Casimir bounds for Cu₈Fe₂ as a 2×5 grid

Sites 1, 2, 4, 5, 6, 7, 9, 10 are Cu²⁺ (s = 1/2); sites 3, 8 are Fe³⁺ (s = 5/2). H = Σ J Sᵢ·Sⱼ over 13 bonds (model values, cm⁻¹):
J = 60 on 2–3, 3–4, 7–8, 8–9
J = 50 on 3–8
J = 40 on 1–2, 1–6, 2–7, 4–5, 4–9, 5–10, 6–7, 9–10
Bound E₀, the lowest of its 9216 energies, by splitting H into solvable pieces.

Bounds are rounded outwards (lower ones down, upper ones up). Gaps, the slack and its shares come from the printed numbers.

If H is a sum of pieces, E₀ is at least the sum of their lowest eigenvalues. S(A) sums the spins on the sites A, so S(A)² = Σ s(s+1) + 2Σ Sᵢ·Sⱼ. Two such spins of sizes a and b, coupled to c (written a ⊗ b → c), have S(A)·S(B) = [c(c+1) − a(a+1) − b(b+1)]/2. Images are under the 4 symmetries generated by (1 5)(2 4)(6 10)(7 9) and (1 6)(2 7)(3 8)(4 9)(5 10).

Minimizing each bond, E₀ ≥ −8×40×(1/2)×(1/2 + 1) − 4×60×(1/2)×(5/2 + 1) − 50×(5/2)×(5/2 + 1) = −1097.5. That would need S₂·S(1,3,7) = −2×0.75 − 1.75 = −3.25, below its minimum −2.25.

A star is a site with some of its neighbours. A linear program shares the couplings among stars:
  20 S₂·S(1,3,7) ≥ −20×(1/2)×(7/2 + 1) = −45; likewise S₄·S(3,5,9), S₇·S(2,6,8) and S₉·S(4,8,10)
  25 S₃·S(2,4,8) ≥ −25×(5/2)×(7/2 + 1) = −281.25; likewise S₈·S(3,7,9)
  20 S₁·S(2,6) ≥ −20×(1/2)×(1 + 1) = −20; likewise S₅·S(4,10), S₆·S(1,7) and S₁₀·S(5,9)
  15 S₃·S(2,4) ≥ −15×1×(5/2 + 1) = −52.5; likewise S₈·S(7,9)
Pairs in several pieces get their full J: 2×20 = 40 on 1–2, 1–6, 2–7; 25 + 20 + 15 = 60 on 2–3; 2×25 = 50 on 3–8 (and pairs equivalent by symmetry). So E₀ ≥ −4×45 − 2×281.25 − 4×20 − 2×52.5 = −927.5. Bicliques such as S(1,7)·S(2,6) gain nothing.

Any state's mean energy bounds E₀ from above. A collinear state with 2, 4, 6, 8, 10 down satisfies every bond and gives −312.5 − 4×75 − 8×10 = −692.5. In a coupled state Sᵢ acts as gᵢS(A) (projection theorem), with g = 1 at first. Joining A to B adds the energy K times the product S(A)·S(B), where K = Σ J gᵢgⱼ over the bonds between them:
  Align S(2,8) to 3: g = 1/6 for s = 1/2 and 5/6 for s = 5/2.
  Align S(3,9) to 3: g = 1/6 for s = 1/2 and 5/6 for s = 5/2.
  S₅ with S₁₀, 1/2 ⊗ 1/2 → 0: product (0 − 0.75 − 0.75)/2 = −0.75, K = 40, energy −30.
  S₁ with S₆, 1/2 ⊗ 1/2 → 0: product (0 − 0.75 − 0.75)/2 = −0.75, K = 40, energy −30.
  S(3,9) with S₄, 3 ⊗ 1/2 → 5/2: product (8.75 − 12 − 0.75)/2 = −2, K = 60×(5/6) + 40×(1/6) = 170/3, energy −340/3; g scales by (12 − 2)/8.75 = 8/7 and −1/7.
  S(2,8) with S₇, 3 ⊗ 1/2 → 5/2: product (8.75 − 12 − 0.75)/2 = −2, K = 40×(1/6) + 60×(5/6) = 170/3, energy −340/3; g scales by (12 − 2)/8.75 = 8/7 and −1/7.
  S(2,7,8) with S(3,4,9), 5/2 ⊗ 5/2 → 0: product (0 − 8.75 − 8.75)/2 = −8.75, K = 2×60×(4/21)×(20/21) + 50×(20/21)×(20/21) = 29600/441, energy −37000/63.
So E₀ ≤ −2×30 − 2×340/3 − 37000/63 = −55060/63, with S = 0.

method | certified E₀ | relative gap to −894.59
13 bonds | ≥ −1097.50 | 23%
+ 28 stars | ≥ −927.50 | 3.7%
+ 4 bicliques | ≥ −927.50 | 3.7%
+ mixtures of S(A)², S(B)², S(A)·S(B) (0.3 s) | ≥ −927.50 | 3.7%
SDP, ⟨O†O⟩ ≥ 0 for O linear in the spins (15 moments, <0.1 s) | ≥ −1292.32 | 44%
SDP, O quadratic (214 moments, 0.1 s) | ≥ −895.18 | 0.066%
collinear | ≤ −692.50 | 23%
coupled | ≤ −873.96 | 2.3%
diagonalization (blocks ≤ 245, <0.1 s) | −894.60 to −894.59 | 0

Uncertified ⟨Sᵢ·Sⱼ⟩, averaged over images, in the ground state (coupled state in brackets): −0.20 (0.00) on 1–2, −0.67 (−0.75) on 1–6, −1.64 (−1.63) on 2–3, −0.29 (−0.33) on 2–7, −7.85 (−7.94) on 3–8. The last split's slack, −894.59 + 927.5 = 32.91, divides among its pieces by how far their means in that state (from unrounded correlations) exceed their minima:
piece | mean | minimum | share with images
20 S₁·S(2,6) | −17.48 | −20 | 31%
20 S₂·S(1,3,7) | −42.56 | −45 | 30%
15 S₃·S(2,4) | −49.07 | −52.5 | 21%
25 S₃·S(2,4,8) | −278.15 | −281.25 | 19%
Rounding makes the shares total 101%.

Diagonalization finds S = 0 for the ground state. It puts other total spins, led by 1, above −863.44, so at least 31.15 cm⁻¹ higher.